The Ising ferromagnet in a field on a two-dimensional net with coordination 3, 4 and 6, from its Lee–Yang zeros

The infinite net has sites A to E in each cell (r₁,r₂). The bonds are A–C, A–C(0,−1), A–D, A–D(0,−1), B–C(−1,0), B–D, B–D(0,−1), C–D, C–E, C–E(0,−1), D–E(−1,0) and their translates, where a bare letter means cell 0. Relative to all spins up, each bond of unlike spins has weight u = e^(−2βJ) = 3/5, and each down spin z = e^(−2βh) = 1/2. Bound p = lim (ln Z)/N per site.

Bounds are rounded outwards (lower ones down, upper ones up), and the table's gaps come from the printed numbers.

By Lee and Yang all zeros lie at z = e^(iθ), so p is the mean of g(x) = ½ ln(1/4 + (1/2)x) over x = 2 − 2cos θ in [0, 4], and g's derivatives alternate in sign. The cluster expansion p = Σ bₖzᵏ gives cₖ = ⟨cos kθ⟩ = −k bₖ, and then ⟨x⟩ = 2 − 2c₁, ⟨x²⟩ = 6 − 8c₁ + 2c₂, and so on.

A cell has two sites of coordination 3, one site of coordination 4 and two sites of coordination 6, eleven bonds, two triangles and five four-rings. Expanding the density of down spins on Weitz's tree of self-avoiding walks gives, per cell of five sites:
5b₁ = 2u³ + u⁴ + 2u⁶, so c₁ ≈ −0.1310
5b₂ = −u⁶ + 6u⁷ + (7/2)u⁸ − 6u⁹ − 3u¹⁰ − 2u¹², so c₂ ≈ −0.03885
5b₃ = 6u⁸ + (38/3)u⁹ − 14u¹⁰ − 12u¹¹ + (25/3)u¹² − 18u¹³ − 12u¹⁴ + 18u¹⁵ + 10u¹⁶ + (8/3)u¹⁸, so c₃ ≈ −0.05821
5b₄ = 2u⁹ + 15u¹⁰ + 2u¹¹ − (35/2)u¹² + 34u¹³ − 74u¹⁴ − 156u¹⁵ + (467/4)u¹⁶ + 154u¹⁷ − 33u¹⁸ + 14u¹⁹ + (47/2)u²⁰ − 50u²¹ − 28u²² − 4u²⁴, so c₄ ≈ −0.03917
5b₅ = 14u¹¹ + 46u¹² − 10u¹³ + 4u¹⁴ − (458/5)u¹⁵ − 511u¹⁶ + 114u¹⁷ + 760u¹⁸ − 230u¹⁹ + (351/5)u²⁰ + 836u²¹ − 556u²² − 896u²³ + 123u²⁴ + 132u²⁵ − 14u²⁶ + 132u²⁷ + 72u²⁸ + (32/5)u³⁰, so c₅ ≈ −0.04386
5b₆ = 17u¹² + 76u¹³ + 27u¹⁴ − 130u¹⁵ + 53u¹⁶ − 614u¹⁷ − (2584/3)u¹⁸ + 1312u¹⁹ − 254u²⁰ + 2u²¹ + 6411u²² − 554u²³ − (56651/6)u²⁴ − 60u²⁵ + 3023u²⁶ − 2392u²⁷ + 1859u²⁸ + 3634u²⁹ − 521u³⁰ − 938u³¹ − 126u³² − 336u³³ − 176u³⁴ − (32/3)u³⁶, so c₆ ≈ −0.03668
The next cₖ are about −0.0344, −0.0325, −0.0290.

For k = 0, 1, …, the moments mₖ = ⟨xᵏ⟩ begin 1, 176716/78125, then about 6.97015, 23.5797, 83.3473, 302.231. The means of (4 − x)xᵏ begin 135784/78125, then about 2.07771, 4.30095, 10.9713, 31.1580. These means, and the rules and series below, use the unrounded cₖ.

A Gauss, Radau or Lobatto rule replaces the spectrum by a few weighted nodes with the same moments up to order K, fixing none, one or both ends of x's range as nodes. The others are the roots of a polynomial that is orthogonal under the weight which vanishes at those ends. The rule integrates a Hermite interpolant of g, whose remainder has one sign, so rules with a node at 0 give lower bounds and the others upper bounds.
K = 1: Lobatto gives 0.4345 g(0) + 0.5655 g(4) ≈ −0.301 + 0.229, so p ≥ −0.072.
   Gauss gives g(2.262), so p ≤ 0.162.
K = 2: Radau gives 0.2659 g(0) + 0.7341 g(3.081) ≈ −0.1843 + 0.2138, so p ≥ 0.029.
   Radau gives 0.6197162 g(1.195434) + 0.380284 g(4) ≈ −0.051191 + 0.154192, so p ≤ 0.104.
K = 3: Lobatto gives 0.1836 g(0) + 0.52006 g(2.070) + 0.29635 g(4) ≈ −0.127 + 0.065 + 0.120, so p ≥ 0.058.
   Gauss, from the roots of x² − 4.215x + 2.564, gives 0.4437 g(0.7373) + 0.5563 g(3.478) ≈ −0.1065 + 0.1913, so p ≤ 0.085.
K = 4: Radau, from the roots of x² − 5.0859x + 5.2475, gives 0.1360 g(0) + 0.40265 g(1.4388) + 0.46137 g(3.647) ≈ −0.0943 − 0.0063 + 0.1682, so p ≥ 0.067.
   Radau, from the roots of x² − 3.2082x + 1.3605, gives 0.3407 g(0.5029) + 0.4221 g(2.705) + 0.2372 g(4) ≈ −0.1176 + 0.0995 + 0.0962, so p ≤ 0.079.

Gaps are relative to the last row's midpoint, p ≈ 0.0738.
K | p ≥ | p ≤ | gap/p
5 | 0.0713 | 0.0756 | 5.8%
6 | 0.0727 | 0.0746 | 2.6%
7 | 0.07336 | 0.07414 | 1.1%
8 | 0.07362 | 0.07396 | 0.46%
9 | 0.07373 | 0.07389 | 0.22%
These rules and 9 exact moments took 2 s. Up to K = 1 the lower rules don't beat the trivial p ≥ 0. The cluster expansion begins with about 0.06549 + 0.004857 + 0.002426 + 0.0006121 ≈ 0.07339. Over a range of z, until the bounds grow wide, K = 8 gives:
z | p ≥ | p ≤
1/10 | 0.013312 | 0.013313
1/4 | 0.034311 | 0.034312
1/2 | 0.07362 | 0.07396
3/4 | 0.117 | 0.129

The magnetization is M = ⟨(3/4)/(1/4 + (1/2)x)⟩. That function's derivatives have the opposite signs, so the K = 9 rules swap sides and give 0.8241 ≤ M ≤ 0.8271. Using only |cₖ| ≤ 1 beyond order 9 would leave a gap of 0.00036 in p, 2.3 times the one in the row K = 9.